Valence bonds for a Heisenberg magnet on a trigonal bipyramid

Site i has spin sᵢ and spin vector Sᵢ (ħ = 1). Enclose the lowest level E₀ of total spin 1/2, for
  (a) H = S₁·S₂ + S₁·S₃ + S₁·S₄ + 2S₁·S₅ + S₂·S₃ + S₂·S₄ + 2S₂·S₅ + S₃·S₄ + 2S₃·S₅, with all spins 1/2
  (b) H = 3S₁·S₂ + 3S₁·S₃ + 2S₁·S₄ + 2S₁·S₅ + 3S₂·S₃ + 2S₂·S₄ + 2S₂·S₅ + 2S₃·S₄ + 2S₃·S₅, with all spins 1/2
  (c) H = 3S₁·S₂ + 3S₁·S₃ + S₁·S₄ + S₁·S₅ + 3S₂·S₃ + S₂·S₄ + S₂·S₅ + S₃·S₄ + S₃·S₅, with all spins 1/2

(a) Let (i j) be the singlet ↑ᵢ↓ⱼ − ↓ᵢ↑ⱼ, and let the unpaired spin point up. A basis is a = (1 2)(3 4), b = (2 3)(4 5), c = (1 2)(4 5), d = (1 4)(2 3), e = (2 5)(3 4). The operator Tᵢⱼ = ½ − 2Sᵢ·Sⱼ is 1 minus the swap, and crossed bonds reduce by (1 3)(2 4) = (1 2)(3 4) + (1 4)(2 3) and (1 3)↑₂ = (1 2)↑₃ + (2 3)↑₁. It turns a, b, c, d, e into
  T₁₂: 2a, −c, 2c, −a, −a
  T₁₃: a + d, b + c, b + c, a + d, −a − b − c − d
  T₁₄: −d, −d, a + b + c + d + e, 2d, a + b + c + d + e
  T₁₅: a + e, b + d, −a − b − d − e, b + d, a + e
  T₂₃: −d, 2b, −b, 2d, −b
  T₂₄: a + d, b + e, −a − b − d − e, a + d, b + e
  T₂₅: −e, −e, a + b + c + d + e, a + b + c + d + e, 2e
  T₃₄: 2a, −e, −a, −a, 2e
  T₃₅: a + c, b + e, a + c, −a − b − c − e, b + e
Here H = 3 + K/2 with K = −T₁₂ − T₁₃ − T₁₄ − 2T₁₅ − T₂₃ − T₂₄ − 2T₂₅ − T₃₄ − 2T₃₅, and
  Ka = −10a − 2c
  Kb = −8b − d
  Kc = −a − 8c
  Kd = −2b − 10d
  Ke = −a − 2b − 12e

The characteristic polynomial is x⁵ + 48x⁴ + 912x³ + 8568x² + 39780x + 73008 = (x + 12)(x² + 18x + 78)². The factor x² + 18x + 78 first vanishes at −9 − √3 ≈ −10.73. The lowest root is −12. Hence E₀ = −3. The best single pairing, (1 2)(3 5), has −9/4, so resonance supplies about 25% of E₀. An eigenvector is 2a + 2b + c + d + 3e.

(b) Here H = 21/4 + K/2 with K = −3T₁₂ − 3T₁₃ − 2T₁₄ − 2T₁₅ − 3T₂₃ − 2T₂₄ − 2T₂₅ − 2T₃₄ − 2T₃₅, and
  Ka = −19a − 2c
  Kb = −15b
  Kc = −15c
  Kd = −2b − 19d
  Ke = 2a + c + d − 16e

The characteristic polynomial is x⁵ + 84x⁴ + 2814x³ + 46996x² + 391305x + 1299600 = (x + 15)²(x + 16)(x + 19)². The lowest root is −19. Hence E₀ = −17/4 = −4.25. The best single pairing, (1 4)(2 3), has −15/4, so resonance supplies about 12% of E₀. An eigenvector is 2a + c.

(c) Here H = 15/4 + K/2 with K = −3T₁₂ − 3T₁₃ − T₁₄ − T₁₅ − 3T₂₃ − T₂₄ − T₂₅ − T₃₄ − T₃₅, and
  Ka = −14a − c
  Kb = −12b
  Kc = −12c
  Kd = −b − 14d
  Ke = 4a + 3b + 2c + 2d − 8e

The characteristic polynomial is x⁵ + 60x⁴ + 1428x³ + 16832x² + 98112x + 225792 = (x + 8)(x + 12)²(x + 14)². The lowest root is −14. Hence E₀ = −13/4 = −3.25. The best single pairing, (1 4)(2 3), has −3, so resonance supplies about 7.7% of E₀. An eigenvector is 2a + c.